A one-dimensional cluster A₃B₂ with contact forces

The real line holds three bosons A of mass 1 and two bosons B of mass 1. H = Σpᵢ²/2mᵢ + Σgᵢⱼδ(xᵢ − xⱼ) over ten pairs (ħ = 1), where g(AA) = 1, g(AB) = −4 and g(BB) = −1. Is A₃B₂ stable, and where is the bottom E of its spectrum?

Decimal bounds, including those on the margin of stability, are rounded outwards (lower ones down, upper ones up). Percentages come from the printed bounds.

A pair of reduced mass μ has the cusp exp(−κ|x|), with κ = −μg: κ(AA) = −1 × 1/2 = −1/2, κ(AB) = 4 × 1/2 = 2 and κ(BB) = 1 × 1/2 = 1/2. So AB is bound at −½ × 2 × 4 = −4 and B₂ is bound at −½ × 1/2 × 1 = −1/4.

Hall–Post: the internal kinetic energy is the sum of the pairs' relative ones with weights (mᵢ + mⱼ)/5, and each weight divides that pair's energy. Dropping the AA repulsion leaves E ≥ −6 × 4/(2/5) − (1/4)/(2/5) = −485/8 = −60.6250.

Barta: E is at least the least Hψ/ψ of any positive ψ. The product ψ of the ten cusps cancels every δ, and decays in each gap at the rate a = Σκ of the pairs spanning it. With vᵢ = −∂ᵢ ln ψ/mᵢ, the six orderings up to reflection have
ordering | a | v | Hψ/ψ = −Σ½mv² | probability, rounded to sum to 1
AAABB | 3, 7, 12, 13/2 | −3, −4, −5, 11/2, 13/2 | −9/2 − 8 − 25/2 − 121/8 − 169/8 = −245/4 | 0.0698
AABAB | 3, 7, 11/2, 13/2 | −3, −4, 3/2, −1, 13/2 | −9/2 − 8 − 9/8 − 1/2 − 169/8 = −141/4 | 0.1522
AABBA | 3, 7, 11/2, 3 | −3, −4, 3/2, 5/2, 3 | −9/2 − 8 − 9/8 − 25/8 − 9/2 = −85/4 | 0.3298
ABAAB | 3, 11/2, 11/2, 13/2 | −3, −5/2, 0, −1, 13/2 | −9/2 − 25/8 − 1/2 − 169/8 = −117/4 | 0.1937
ABABA | 3, 11/2, 11/2, 3 | −3, −5/2, 0, 5/2, 3 | −9/2 − 25/8 − 25/8 − 9/2 = −61/4 | 0.2098
BAAAB | 13/2, 11/2, 11/2, 13/2 | −13/2, 1, 0, −1, 13/2 | −169/8 − 1/2 − 1/2 − 169/8 = −173/4 | 0.0447
The least value, in AAABB, proves E ≥ −245/4 = −61.2500. The probabilities go as 1/Πa, halved for ABABA and BAAAB with no separate mirror image, and averaging with their unrounded values gives E ≤ −27.4452.

The v need not be a gradient. Squaring ∂ᵢ + mᵢvᵢ proves E ≥ −max Σ½mv² whenever the separation speeds of two neighbours, before and after their exchange, add up to at least −2g: −2 for AA, 8 for AB and 2 for BB. The optimum rounds to this, with v reversed and negated in mirror images.
ordering | v | Σ½mv²
AAABB | −1.78, −2.78, −3.78, 3.66, 4.66 | 30.1482
AABAB | −3.02, −4.02, 0.31, 0.87, 5.85 | 30.17815
AABBA | −3.41, −4.41, 0.94, 1.94, 4.96 | 30.1625
ABAAB | −4.25, −2.65, 1.02, 0.02, 5.85 | 30.17415
ABABA | −4.82, −2.65, 0, 2.65, 4.82 | 30.2549
BAAAB | −5.4, 1, 0, −1, 5.4 | 30.16
In AABBA, for instance, AA has 2 × (−1) = −2, AB has 5.35 + 2.65 = 8 with ABABA, BB has 2 × 1 = 2 and BA has 3.02 + 4.98 = 8 with AABAB. Hence E ≥ −30.2549.

For an upper bound, let the rate in a gap depend freely on the two groups that it separates: a = 3.8 for A–A₂B₂, 5.9 for B–A₃B, 7.4 for A₂–AB₂, 6.2 for AB–A₂B and 10.5 for B₂–A₃.
ordering | probability, rounded to sum to 1 | v | Σ½mv² | contacts Σga
AAABB | 0.1045 | −3.8, −3.6, −3.1, 4.6, 5.9 | 46.49 | 3.8 + 7.4 − 42 − 5.9 = −36.7
AABAB | 0.1771 | −3.8, −3.6, 1.2, 0.3, 5.9 | 31.87 | 3.8 − 29.6 − 24.8 − 23.6 = −74.2
AABBA | 0.2749 | −3.8, −3.6, 1.2, 2.4, 3.8 | 24.52 | 3.8 − 29.6 − 6.2 − 15.2 = −47.2
ABAAB | 0.2113 | −3.8, −2.4, 0, 0.3, 5.9 | 27.55 | −15.2 − 24.8 + 6.2 − 23.6 = −57.4
ABABA | 0.1641 | −3.8, −2.4, 0, 2.4, 3.8 | 20.20 | −15.2 − 24.8 − 24.8 − 15.2 = −80
BAAAB | 0.0681 | −5.9, −0.3, 0, 0.3, 5.9 | 34.90 | −23.6 + 6.2 + 6.2 − 23.6 = −34.8
The unrounded entries give E ≤ −28.8195, and sums of 3, 8 and 24 such functions, with identical particles told apart and then symmetrized, give −29.1186, −29.2345 and −29.3038 (6.4 s).

Against E ≤ −29.3038, relative gaps are 107% for Hall–Post, 109% for Barta and 3.0% for the unrounded v, whose bound is −30.1769 (10 ms). Dropping the AA repulsion lowers that to −35.165. Uncertified, the optimum's multipliers (and the trial state) give probability 0.235 (0.256) to AABBA, 0.203 (0.208) to ABAAB and 0.199 (0.194) to AABAB, the trial state's three likeliest orderings, while ⟨δ⟩ is 1.44 (1.61) for AA, 2.60 (2.55) for AB and 2.37 (2.35) for BB.

The same bound on the fragments gives thresholds of at least −20.1941 for A + A₂B₂, at least −11.6951 for AB + A₂B, at least −10.9184 for B + A₃B, at least −9.8386 for A₂ + AB₂ and −1/4 for B₂ + A₃. So A₃B₂ is stable, by at least 9.1097, or about 31% of |E|.